Young-diagram inequalities for the SU(3) J₁–J₂ chain

For each n ∈ ℤ, the site aₙ has three states (colours), P swaps two sites, and

H = Σₙ [2 P(aₙ, aₙ₊₁) + 3 P(aₙ, aₙ₊₂)].

Bound the ground-state energy per site, e, in exact rationals.

Bounds and percentage ranges are rounded outwards (lower ends down, upper ends up), but values after ≈ are rounded to the nearest. The gap and percentages come from the printed bounds.

Averaged over n, let x = ⟨P(aₙ, aₙ₊₁)⟩ and y = ⟨P(aₙ, aₙ₊₂)⟩, so that e = 2x + 3y. A block here is two groups of sites, with one coupling inside each and one between them. The sum P(A) of all swaps in a group equals Σ(column − row) over the boxes of its Young diagram, which has at most three rows and is written by row lengths. The swaps across are P(A; B) = P(A ∪ B) − P(A) − P(B), and α⊗β → γ gives the diagrams of A, B and A ∪ B. A block's lowest level is a linear inequality on the means, and a linear program combines these.

Single bonds give x ≥ −1 and y ≥ −1, so e ≥ −2 − 3 = −5. Such blocks of three gain nothing in x and y alone.

Blocks of four sites:
- P(a₁, a₄; a₂, a₃) is least for [11]⊗[2] → [211], at −2 + 1 − 1 = −2, tied with [2]⊗[11] → [211] and [2]⊗[2] → [22], so x + y ≥ −1 (the last optimum had −2).
Then e = 2(x + y) + y ≥ −2 − 1 = −3. An optimal point is x = 0, y = −1. Such blocks of five or six gain nothing in x and y alone.

Bring in the uncoupled p = ⟨P(aₙ, aₙ₊₄)⟩, which must cancel in the end:
- P(a₁, a₂, a₄, a₅, a₇; a₃) is least for [32]⊗[1] → [321], at 0 − 2 = −2, tied with [41]⊗[1] → [411], so 2x + 2y + p ≥ −2.
- 2P(a₁, a₅; a₃) − P(a₁, a₅) is least for [11]⊗[1] → [111], at 2(−3 + 1) − (−1) = −3, tied with [2]⊗[1] → [21], so 4y − p ≥ −3.
Then e = (3/2)(x + y) + (1/4)(2x + 2y + p) + (1/4)(4y − p) ≥ −3/2 − 1/2 − 3/4 = −11/4 = −2.75. An optimal point is x = −1/4, y = −3/4, p = 0.

All two-group blocks of up to six among seven consecutive sites, with 6 unknowns, stay at −11/4. The uncoupled p was picked with hindsight, by trying subsets of the means in this program's certificate.

From above, take products of antisymmetrized blocks. A swap is −1 inside one, and between blocks its mean is the chance of equal colours. Periods of 1, 2, 3 and 4 sites were searched.
- Single sites, repeated every three sites: give colour 1 to a₁, colour 2 to a₂ and colour 3 to a₃. Then x = 0 and y = 0, so e ≤ 0.
- Pairs, repeated every three sites: antisymmetrize a₁a₃ in colours {1, 2}; give colour 3 to a₂. Then x = (2×0 + 1/2)/3 = 1/6 and y = (−1 + 2×0)/3 = −1/3, so e ≤ −2/3 ≈ −0.6667.
- Up to three sites, repeated every three sites: antisymmetrize a₁a₂a₃ in a singlet. Then x = (−2×1 + 1/3)/3 = −5/9 and y = (−1 + 2×1/3)/3 = −1/9, so e ≤ −13/9 ≈ −1.4444.

Numerically, weighted clusters of 9 sites certify e ≥ −2.226 (4 s), and a matrix-product state of bond dimension 32 certifies e ≤ −1.954 (1 s). The gap between the rational bounds −11/4 and −13/9 is 1.31, about 36% of the best upper bound's depth below the infinite-temperature energy of 5/3. By the numerical bounds, the rational lower bound's own error is 40 to 61% of that gap.

The matrix-product state has x = −0.292, y = −0.457 and p = 0.162 (uncertified). Its excess over −11/4, which includes its own error, is the sum of each inequality's slack times its multiplier:

inequality | slack | multiplier | product
x + y ≥ −1 | 0.251 | 3/2 | 0.377
2x + 2y + p ≥ −2 | 0.664 | 1/4 | 0.166
4y − p ≥ −3 | 1.010 | 1/4 | 0.253

These products, from the rounded means, add up to 0.796.

With coupling J on the y bonds, e = 2x + Jy. Keep to coupled pairs. Other blocks then matter too:
- 2P(a₁, a₃; a₂) − P(a₁, a₃) is least for [11]⊗[1] → [111], at 2(−3 + 1) − (−1) = −3, tied with [2]⊗[1] → [21], so 4x − y ≥ −3.

J | optimal x, y | e ≥
0 to 2 | −4/5, −1/5 | −8/5 − (1/5)J
2 to 8 | 0, −1 | −J